Gap of the AKLT model on a decorated snub square lattice

Put a spin 5/2 on each vertex of degree 5 of the snub square lattice (the hubs), and 3 spins 1 along each edge. H sums, over neighbouring pairs, the projector on their highest total spin. Its unique ground state Ω has one spin-½ singlet on each bond. Bound the gap Δ on all large tori.

All bounds and ranges are rounded outwards (lower limits down, upper ones up). The percentage width comes from the printed bounds.

A star is a hub with ℓ sites on each leg. Its zero-energy states are labelled by a free spin ½ at the end of each leg. Their Gram matrix is the hub's symmetrizer, with each site multiplying its leg's σᶻ by −1/3 and σˣ, σʸ by −1/3. Normalized to mean 1, it has the eigenvalues
ℓ = 1: 64/81 (×10), 80/81 (×16), 112/81 (×6)
ℓ = 2: 6400/6561 (×10), 6560/6561 (×16), 6832/6561 (×6)

Neighbouring stars share 2ℓ − 3 sites. Let δ be the cosine of the least nonzero angle between their zero-energy spaces, which such Gram matrices determine. The projectors P on the stars' excited states obey {P,P′} ≥ −δ(P + P′), and other pairs commute. So ΣP has a gap of at least 1 − 5δ:
ℓ | shared sites b | (1/3)ᵇ, for comparison | δ ≤ | 1 − 5δ ≥ | seconds, including any work on the star's gap below
2 | 1 | 0.333 | 0.361 | −0.805 | 0.7
3 | 3 | 0.0370 | 0.0394 | 0.803 | 1

The star with ℓ = 1 can be diagonalized. Its lowest sectors:
Sᶻ | states | zero modes | next level ≥
1/2 | 216 | 10 | 0.1058
3/2 | 191 | 5 | 0.1058
5/2 | 147 | 1 | 0.1058
7/2 | 96 | 0 | 0.1058
9/2 | 51 | 0 | 0.525
Longer legs are glued on one at a time, each sharing one site with the star. Parts with gaps e and e′, whose zero-energy spaces meet at cosine d, have a joint gap of at least [e + e′ − √((e − e′)² + 4ee′d²)]/2. A star's terms add up to at least eP, and no bond lies in more than two stars, so H ≥ (e/2)ΣP.
For ℓ = 3, a leg has e′ ≥ 0.4999. The steps have d ≤ 0.494, 0.477, 0.456, 0.431, 0.391 and leave e ≥ 0.0753, 0.056, 0.0432, 0.0345, 0.0289. So Δ ≥ 0.0289 × 0.803/2 ≥ 0.0116.

Upper bound. Act on Ω with Σ(−1)ⁱuᵢOᵢ over the spins 1 of one edge, which by symmetry gives a state orthogonal to it. On that edge and its two hubs, Ω is an unknown mixture within 25 zero-energy states, so the trial energy lies between the extreme eigenvalues of a problem of that size. Where O = Sᶻ and S⁺ share a u, only the better is listed:
O | u | trial energy
S⁺ | 1, 1, 1 | 0.362 to 0.522
S⁺ | 1, 0, 1 | 0.321 to 0.513

So the model is gapped, with 0.0116 ≤ Δ ≤ 0.513, a width of 98% of the upper bound.